A wire network of four cells at flux 3/10 per square

· 1 2 · · ·
· 2 2 · · ·
· 2 2 3 4 4
2 2 2 2 · ·
· 2 2 · · ·

Equal digits mark the unit squares of one cell, and thin wires follow the cells' outlines. With f = 3/10 flux quanta per square, bound the lowest eigenvalue λ of (−i d/ds − a)², where a is the vector potential along a wire and junctions are Kirchhoff. In a superconductor, λ sets the Little–Parks shift of Tc.

Bounds are rounded outwards (lower ones down, upper ones up). Percentages come from the printed bounds.

From the picture's lower left corner, the junctions are at A(2, 5), B(1, 4), C(3, 3), D(4, 3), E(4, 2). A ring of length P whose flux is δ from an integer costs at least (2πδ/P)². Share out each wire's kinetic energy among rings:

cells enclosed | wires | P | flux | level | share | share×level ≥
1 | AB AB′ | 4 | 3/10 | 9π²/400 | 1/4 | 0.0555
3 | CD CE DE | 4 | 3/10 | 9π²/400 | 1/4 | 0.0555
4 | DE DE′ | 6 | 3/5 | 4π²/225 | 1/4 | 0.0438
1, 2 | AB′ AC BE CE | 18 | 18/5 | 4π²/2025 | 1/4 | 0.0048
2, 3 | AB AC BE CD DE | 18 | 18/5 | 4π²/2025 | 1/4 | 0.0048
1, 2, 3, 4 | AB′ AC BE CD DE′ | 22 | 9/2 | π²/484 | 1/2 | 0.0101

No wire's shares may exceed 1 in all, and each wire collects share×level from every ring through it. The phase θ is for later.

wire | cells beside it | ℓ | θ = 2πf∫x dy | share used | cost per probability
AB | 1, 2 | 2 | −6π/5 | 1/2 | 0.0555 + 0.0048 = 0.0603
AB′ | 1 | 2 | −3π/5 | 1 | 0.0555 + 0.0048 + 0.0101 = 0.0704
AC | 2 | 3 | −18π/5 | 1 | 0.0048 + 0.0048 + 0.0101 = 0.0197
BE | 2 | 11 | 12π/5 | 1 | 0.0048 + 0.0048 + 0.0101 = 0.0197
CD | 3 | 1 | 0 | 1 | 0.0555 + 0.0048 + 0.0101 = 0.0704
CE | 2, 3 | 2 | −9π/5 | 1/2 | 0.0555 + 0.0048 = 0.0603
DE | 3, 4 | 1 | −12π/5 | 3/4 | 0.0555 + 0.0438 + 0.0048 = 0.1041
DE′ | 4 | 5 | −18π/5 | 3/4 | 0.0438 + 0.0101 = 0.0539

The cheapest wire bounds the whole, so λ ≥ 0.0197, set by AC and BE. From above, London's trial state has constant modulus. If its phase winds (0, 4, 0, 1) times around the cells, its loop currents 2πj obey Kirchhoff's equations, with lengths as resistances and winding − flux as the source:

4j₁ − 2j₂ = −3/10
−2j₁ + 18j₂ − 2j₃ = 4 − 33/10
−2j₂ + 4j₃ − j₄ = −3/10
−j₃ + 6j₄ = 1 − 3/5

Thus j ≈ (−0.061580, 0.026839, −0.046866, 0.058856), and Σj×(right side) ≈ 0.07486. Times 4π², over the total length 27, this gives λ ≤ 0.1095. The windings (0, 3, 0, 1) give the next-lowest value, 0.1227.

Solving on each wire gives an exact count. The levels below k² number Σ⌊kℓ/π⌋ plus the negative pivots of the Hermitian matrix with diagonal Σ cot kℓ and off-diagonals −Σexp(iθ)/sin kℓ.

Here every kℓ is below π, so only the pivots count.

k | pivots, A to E | count
0.2336 | 5.15, 1.09, 6.34, 5.89, 0.019 | 0
0.2337 | 5.15, 1.08, 6.33, 5.88, −0.0094 | 1

The count gives 0.054568 ≤ λ ≤ 0.054616. The rings reach 36% of that upper bound, and London's exceeds it by 100%.

The three methods at this and other fields:

flux f | rings' bound, best shares | λ | London's bound | windings
1/12 | 0.00422 | 0.0121 to 0.0122 | 0.0141 | (0, 1, 0, 0)
1/6 | 0.0169 | 0.0329 to 0.0330 | 0.0562 | (0, 2, 0, 0)
1/4 | 0.0180 | 0.0461 to 0.0462 | 0.0945 | (0, 3, 0, 1)
3/10 | 0.0202 | 0.054568 to 0.054616 | 0.110 | (0, 4, 0, 1)
1/3 | 0.0135 | 0.0517 to 0.0518 | 0.0972 | (0, 4, 0, 1)
5/12 | 0.0211 | 0.0543 to 0.0544 | 0.128 | (0, 5, 0, 1)
1/2 | 0.0304 | 0.0554 to 0.0555 | 0.187 | (0, 6, 0, 1)